Lowest level of a nonomino with hard, attractive and free walls

A B · ·
C D E F
G H · I

In the union of these 9 unit squares, a particle has the energy ∫|∇ψ|² + ∮αψ², so that ∂ψ/∂n + αψ = 0 on the boundary. Here α = 0 (free, or Neumann) along the left of I; α = −2 along the right of H and the right of FI; and α = ∞ (hard, ψ = 0) on every other wall. Bound the lowest eigenvalue λ, in the continuum, and decide its sign. Where is the coarse lower bound's slack?

Bounds are rounded outwards (lower ones down, upper ones up). Gaps come from the printed numbers.

Along a straight run of squares, the energy per unit probability is at least the lowest level of an interval with the same length and end coefficients.

direction | runs | length | α at the ends | level ≥
along x | AB | 2 | ∞, ∞ | 2.467
along x | CDEF | 4 | −2, ∞ | −4.000
along x | GH | 2 | −2, ∞ | −3.995
along x | I | 1 | −2, 0 | −4.266
along y | ACG, BDH | 3 | ∞, ∞ | 1.096
along y | E | 1 | ∞, ∞ | 9.869
along y | FI | 2 | ∞, ∞ | 2.467

No square's two runs are cheaper than C's, so slicing gives λ ≥ −2.904.

From above, try a piecewise bilinear ψ with these corner values:

0 0 0 · ·
0 0 0 0 0
0 0 0 0 6
0 0 0 0 0

Summed over A to I, ∫|∇ψ|² = (0 + 0 + 0 + 0 + 0 + 144 + 0 + 0 + 144)/6 = 48 and ∫ψ² = (0 + 0 + 0 + 0 + 0 + 144 + 0 + 0 + 144)/36 = 8. The integral of ψ² is 24 where α = −2. So λ ≤ 0.

Hersch's method gives each shared edge its own number p, and adds p∫ψ² over that edge to the energy on one side and −p∫ψ² on the other, which changes nothing in total. Each square then separates into intervals with these Robin coefficients at their ends (α at walls), and λ is at least the lowest square's level. The table gives each interval's two coefficients and its ground state, with rounded constants and coordinates measured within the square, and adds up the exact levels, each rounded down.

square | x ends: ground state | y ends: ground state | level ≥
A | (∞, −1.9): sinh(1.80x) | (−0.4, ∞): sin(1.26(1−y)) | −3.236 + 1.598 = −1.638
B | (1.9, ∞): sin(2.27(1−x)) | (−2.6, ∞): sinh(2.57(1−y)) | 5.144 − 6.604 = −1.460
C | (∞, −1.6): sinh(1.43x) | (0.3, 0.4): cos(0.812y − 0.35) | −2.031 + 0.659 = −1.372
D | (1.6, −1.7): cosh(1.70x + 1.7) | (0, 2.6): cos(1.15y) | −2.903 + 1.330 = −1.573
E | (1.7, −3.3): cosh(3.30x + 0.57) | (∞, ∞): sin(πy) | −10.909 + 9.869 = −1.040
F | (3.3, −2): sinh(1.98x + 0.69) | (−0.1, ∞): sin(1.50(1−y)) | −3.925 + 2.263 = −1.662
G | (∞, −1.9): sinh(1.80x) | (∞, −0.3): sin(1.35y) | −3.236 + 1.829 = −1.407
H | (1.9, −2): cosh(2.00x + 1.8) | (∞, 0): sin(πy/2) | −4.008 + 2.467 = −1.541
I | (0, −2): cosh(2.07x) | (∞, 0.1): sin(1.63y) | −4.266 + 2.663 = −1.603

Hence λ ≥ −1.662, set by F. Subdividing tightens this. Each row below uses the optimal p on its grid for the lower bound, and Rayleigh–Ritz with piecewise biquadratic functions for the upper one. The best trial state's kinetic energy is 6.61. Graded parts grow as 1:3:5:… from both ends.

parts per side | numbers p | functions | lower | upper | gap/kinetic energy | time
1 | 10 | 26 | −1.629 | −1.352 | 4.2% | 10 ms
2 equal | 56 | 126 | −1.608 | −1.469 | 2.1% | 20 ms
4 graded | 256 | 542 | −1.571 | −1.507 | 0.97% | 40 ms
8 graded | 1088 | 2238 | −1.549 | −1.521 | 0.42% | 0.1 s
16 graded | 4480 | 9086 | −1.538 | −1.526 | 0.18% | 0.6 s

The attraction pulls λ below zero, which row 1 above is the first to prove.

With undivided squares, the best p makes all 9 levels equal, and their Lagrange multipliers act as probabilities. On the best trial state the 9 inequalities have a total slack of −1.526 − (−1.629) ≈ 0.10. The shares, uncertified, are:

square | multiplier | trial probability | slack
I | 51.6% | 51.4% | 64.3%
F | 48.1% | 48.4% | 21.3%
E | 0.3% | 0.2% | 14.4%
the other six together | <0.1% | <0.1% | <0.1%